Contact forces on a line: energy bounds for AABB and AAABB with masses 4 : 1

Particles on a continuous line, at zero total momentum, have H = Σpᵢ²/2mᵢ − Σgᵢⱼ δ(xᵢ − xⱼ), with ħ = 1, masses m_A = 4 and m_B = 1, and couplings g_AA = 0, g_AB = 4 and g_BB = 1. Like particles are bosons. Bound the bottom E of the spectrum of AABB and AAABB, and test its stability.

Bounds given as decimals are rounded outwards (lower ones down, upper ones up), and decimal values of ε down. Percentages come from the printed numbers.

Pairs. If the kinetic energy is shared out as Σaᵢⱼpᵢⱼ², with pᵢⱼ conjugate to xᵢ − xⱼ, each attractive pair contributes at least −g²/4a. With μ the reduced mass, the naive a = 1/[2μ(N − 1)], for N particles, drops the pairs' overall motion, and Hall and Post's a = (mᵢ + mⱼ)/(2μΣm) does not. Their optimized version also mixes spectators' momenta into each pᵢⱼ (particles are numbered alphabetically). Percentages are gaps to the best upper bound, relative to its size.
For AABB, the attractive pairs AB and BB get a = (5/24, 1/3) and E ≥ 4 × (−96/5) − 3/4 = −1551/20 (116%), or a = (5/16, 1/5) and E ≥ 4 × (−64/5) − 5/4 = −1049/20 (46%). With p₁₃ = (p₁ − p₃)/2 + (5/46)p₂ + (43/184)p₄ and p₃₄ = (p₃ − p₄)/2, the shares can be a = (0.40816, 0.12112), rounded down, and E ≥ −41.27 (15%).
For AAABB, the attractive pairs AB and BB get a = (5/32, 1/4) and E ≥ 6 × (−128/5) − 1 = −773/5 (154%), or a = (25/112, 1/7) and E ≥ 6 × (−448/25) − 7/4 ≥ −109.27 (80%). With p₁₄ = (p₁ − p₄)/2 + (15/214)(p₂ + p₃) + (18/107)p₅ and p₄₅ = (p₄ − p₅)/2, the shares can be a = (0.3379, 0.09467), rounded down, and E ≥ −73.67 (21%).

Orderings. Cut space into the orderings of the particles, and split each contact's g into shares y and y′ for the two orderings that meet there. In one ordering, give the particles numbers u that step up by y from left to right. Completing the squares |∂ᵢΨ + 2mᵢuᵢΨ|², with Σmu shifted to 0, absorbs those shares and leaves the energy ε = −2[Σmu² − (Σmu)²/Σm], so E ≥ min ε. One choice is y = g/2. Another is Barta's, 2mᵢuᵢ = −∂ᵢ ln ψ for ψ = exp(−Σκᵢⱼ|xᵢ − xⱼ|) with κ = μg, and then ε is ψ's local energy. Mirror images are counted together.
For AABB, κ = 0 (AA), 16/5 (AB) and 1/2 (BB).
ordering | ε for y = g/2 | 2mu from ψ | its ε
AABB | −329/20 | −32/5, −32/5, 59/10, 69/10 | −1029/20
ABAB | −464/5 | −32/5, −1/2, 0, 69/10 | −581/20
ABBA | −325/4 | −32/5, −1/2, 1/2, 32/5 | −10.49
BAAB | −16 | −69/10, 0, 0, 69/10 | −47.61
Halving is limited by ABAB, where u = (0, 2, 4, 6) and E ≥ −2[104 − 24²/10] = −464/5 (159%). Barta's choice is limited by AABB, and gives E ≥ −1029/20 (43%).
For AAABB, κ = 0 (AA), 16/5 (AB) and 1/2 (BB).
ordering | ε for y = g/2 | 2mu from ψ | its ε
AAABB | −493/28 | −32/5, −32/5, −32/5, 91/10, 101/10 | −107.77
AABAB | −880/7 | −32/5, −32/5, 27/10, 0, 101/10 | −64.89
AABBA | −3085/28 | −32/5, −32/5, 27/10, 37/10, 32/5 | −517/20
ABAAB | −752/7 | −32/5, −37/10, 0, 0, 101/10 | −62.97
ABABA | −272 | −32/5, −37/10, 0, 37/10, 32/5 | −23.93
BAAAB | −16 | −101/10, 0, 0, 0, 101/10 | −102.01
Halving is limited by ABABA, where u = (0, 2, 4, 6, 8) and E ≥ −2[360 − 56²/14] = −272 (347%). Barta's choice is limited by AAABB, and gives E ≥ −107.77 (77%).

Best shares. Maximizing min ε, with y + y′ ≥ g at each contact, is a convex problem, whose solution is rounded here. The last column compares its multipliers with the orderings' probabilities in the best one-term trial state, each rounded so that they add up to 1. For AABB:
ordering | y | ε | probability
AABB | 0, 3.14, 0.5 | −37.03 | 0.322 / 0.265
ABAB | 0.96, 0.86, 2.73 | −37.04 | 0.321 / 0.361
ABBA | 1.27, 0.5, 1.27 | −37.22 | 0.087 / 0.137
BAAB | 3.04, 0, 3.04 | −36.97 | 0.270 / 0.237
So E ≥ −37.22, and with six decimals in y, E ≥ −37.03 (3.3%, 0.06 s).
For AAABB:
ordering | y | ε | probability
AAABB | 0, 0, 4.08, 0.5 | −64.54 | 0.213 / 0.150
AABAB | 0, 1.99, −0.08, 3.57 | −64.55 | 0.204 / 0.196
AABBA | 0, 2.32, 0.5, 0.43 | −64.17 | 0.115 / 0.170
ABAAB | −0.01, 2.01, 0, 3.85 | −64.31 | 0.226 / 0.241
ABABA | 0.15, 1.68, 1.68, 0.15 | −64.88 | 0.066 / 0.105
BAAAB | 4.01, 0, 0, 4.01 | −64.33 | 0.176 / 0.138
So E ≥ −64.88, and with six decimals in y, E ≥ −64.43 (6.0%, 0.03 s).

Upper bounds. The state exp(−Σ c × gap between neighbours) is continuous if each rate c depends only on the two groups that the gap separates, and an ordering then has weight Π1/c, as does its mirror image.
For AABB, ψ has c = 32/5 (A|ABB), 69/10 (B|AAB), 64/5 (AA|BB) and 69/10 (AB|AB), and the weighted mean of its unrounded ε gives E ≤ −33.25. Rates (8.4, 6.4, 12, 8.8) give −35.36, and a sum of six such terms gives −35.86 (2.4 s).
For AAABB, ψ has c = 32/5 (A|AABB), 101/10 (B|AAAB), 64/5 (AA|ABB), 101/10 (AB|AAB) and 96/5 (BB|AAA), and the weighted mean of its unrounded ε gives E ≤ −53.19. Rates (10, 8.7, 16, 13, 17) give −59.93, and a sum of six such terms gives −60.80 (6.0 s).

Result. The same method bounds the fragments, whose energies are the break-up thresholds. For AABB, −37.03 ≤ E ≤ −35.86. The thresholds obey E(AAB) ≥ −16.00, E(ABB) ≥ −14.74, E(AB) + E(AB) ≥ −12.80 and E(BB) + E(AA) ≥ −0.25, so AABB is stable by at least 19. For AAABB, −64.43 ≤ E ≤ −60.80. The thresholds obey E(AABB) ≥ −37.03, E(AAAB) ≥ −27.50, E(AAB) + E(AB) ≥ −22.40 and E(ABB) + E(AA) ≥ −14.74, and the rest are no lower than the last, so AAABB is stable by at least 23.